A moment hierarchy for spins 3/2 on a trivalent cage of 1 triangle, 3 quadrilaterals, 3 pentagons and 3 hexagons

All 16 sites have spin s = 3/2. H = Σ J Sᵢ·Sⱼ over 24 bonds:
J = 1 on the path 1–2–…–16, 1–7, 1–15, 2–5, 3–16, 4–11, 6–9, 8–14, 10–12, 13–16
It has 4.3×10⁹ states and 6 site symmetries. Enclose its ground-state energy E₀.

Bounds are rounded outwards (lower ones down, upper ones up). Gaps and percentages come from the printed bounds.

Luttinger–Tisza. As a matrix, J + diag(μ) ⪰ 0 for μ = 1.8 on {1}, 2.36 on {2,7,15}, 2.64 on {3,5,6,8,14,16}, 2.92 on {4,9,13} and 1.99 on {10,11,12}. Then H + ½Σ μSᵢ² is a sum of squares, and E₀ ≥ −½Σ μ s(s+1) = −½(1.8×3.75 + 3×2.36×3.75 + 6×2.64×3.75 + 3×2.92×3.75 + 3×1.99×3.75) ≥ −73.969. With s² instead, unentangled states have ⟨H⟩ ≥ −44.382.

Or split H into solvable pieces and their symmetry images, and add up the minima. S(A) sums the spins on the sites A:
  0.5 S₁·S(2,7,15) ≥ −0.5×(3/2)×(9/2 + 1) = −4.125
  0.5 S₂·S(1,3,5) ≥ −0.5×(3/2)×(9/2 + 1) = −4.125; likewise S₇·S(1,6,8) and S₁₅·S(1,14,16)
  S₄·S(3,5,11) ≥ −(3/2)×(9/2 + 1) = −8.25; likewise S₉·S(6,8,10) and S₁₃·S(12,14,16)
  0.5 S₃·S(2,16) ≥ −0.5×(3/2)×(3 + 1) = −3; likewise S₅·S(2,6), S₆·S(5,7), S₈·S(7,14), S₁₄·S(8,15) and S₁₆·S(3,15)
  0.5 S(10,11,12)² ≥ 0.5×(1/2)×(3/2) = 0.375
Pairs in several pieces get their full J: 2×0.5 = 1 on 1–2, 2–3, 3–16 (and pairs equivalent by symmetry). Subtract the squares' s(s+1) terms, 1.5×3.75 = 5.625. So E₀ ≥ −4.125 − 3×4.125 − 3×8.25 − 6×3 + 0.375 − 5.625 = −64.5. Luttinger–Tisza's optimum would make S₄·S(3,5,11) ≈ −11.0, below its minimum.

Matrix-product states of spin 0 keeping 10, 30, 100 and 300 multiplets (15 s) certify E₀ ≤ −52.476, −53.839, −54.185 and −54.219. From below, minimize ⟨H⟩ over moments that obey ⟨O†O⟩ ≥ 0 for O in a growing span of operators, and two commutator conditions that any ground state meets. Quadratics are Sᵢ·Sⱼ, Sᵢ×Sⱼ and the symmetric traceless tensors SᵢᵃSⱼᵇ (also with i = j). Gaps are relative to the best trial energy, −54.219:
  the identity and the 16 spins, which is Luttinger–Tisza with the best μ (26 moments, <0.1 s): E₀ ≥ −73.901, gap 36%
  + quadratics on the 24 bonds (250 moments, 0.1 s): E₀ ≥ −56.540, gap 4.3%
  + quadratics on 63 pairs within distance 2 (897 moments, 0.9 s): E₀ ≥ −56.117, gap 3.5%
  + quadratics on all 120 pairs (1302 moments, 3 s): E₀ ≥ −55.618, gap 2.6%
  + ⟨[H, Sᵢ·Sⱼ×Sₖ]⟩ = 0 (1302 moments, 3 s): E₀ ≥ −55.571, gap 2.5%
  + ⟨[O†, [H, O]]⟩ ≥ 0 (1302 moments, 8 s): E₀ ≥ −55.303, gap 2.0%
  + Sᵢ(Sⱼ·Sₖ) and Sᵢ·Sⱼ×Sₖ on connected sites (4256 moments, 32 s): E₀ ≥ −54.754, gap 0.99%
So −3.4222 ≤ E₀/16 ≤ −3.3886. Entanglement gains at least −44.382 + 54.219 = 9.837, and the enclosure's width, 0.535, is 5.4% of that.

The quadratics gain 18.283 in reaching −55.618. That bound falls to −57.221 (9% of the gain lost) without Sᵢ·Sⱼ, falls to −66.818 (61% of the gain lost) without Sᵢ×Sⱼ and falls to −55.642 (under 1% of the gain lost) without the tensors.

Uncertified mean ⟨Sᵢ·Sⱼ⟩ in the last relaxation (trial state in brackets), for 36 of the 120 pairs:
  distance 1: −1.91 (−1.88) on 3 pairs like 1–2, −2.42 (−2.39) on 6 pairs like 2–3, −2.56 (−2.56) on 6 pairs like 3–4, −2.18 (−2.15) on 3 pairs like 3–16, −2.68 (−2.66) on 3 pairs like 4–11, −1.51 (−1.49) on 3 pairs like 10–11
  distance 2: 0.50 (0.48) on 6 pairs like 1–3
  distance 3: −0.39 (−0.39) on 3 pairs like 1–4
  distance 4: 0.06 (0.06) on 3 pairs like 1–10
The pieces' gap of 19% arises as the trial state's unrounded correlations give 0.5 S₁·S(2,7,15) ≈ −2.8 against −4.125, 0.5 S₂·S(1,3,5) ≈ −3.33 against −4.125, S₄·S(3,5,11) ≈ −7.77 against −8.25, 0.5 S₃·S(2,16) ≈ −2.27 against −3 and 0.5 S(10,11,12)² ≈ 1.15 against 0.375.

With ⟨H⟩ at most the trial energy, quadratics and commutators certify that in any ground state ⟨Sᵢ·Sⱼ⟩, averaged over the 3 pairs like 10–11, is in [−1.68, −1.11], out of [−3.75, 2.25]. Likewise S(S+1) ≤ 6.9, so the total spin is at most 2.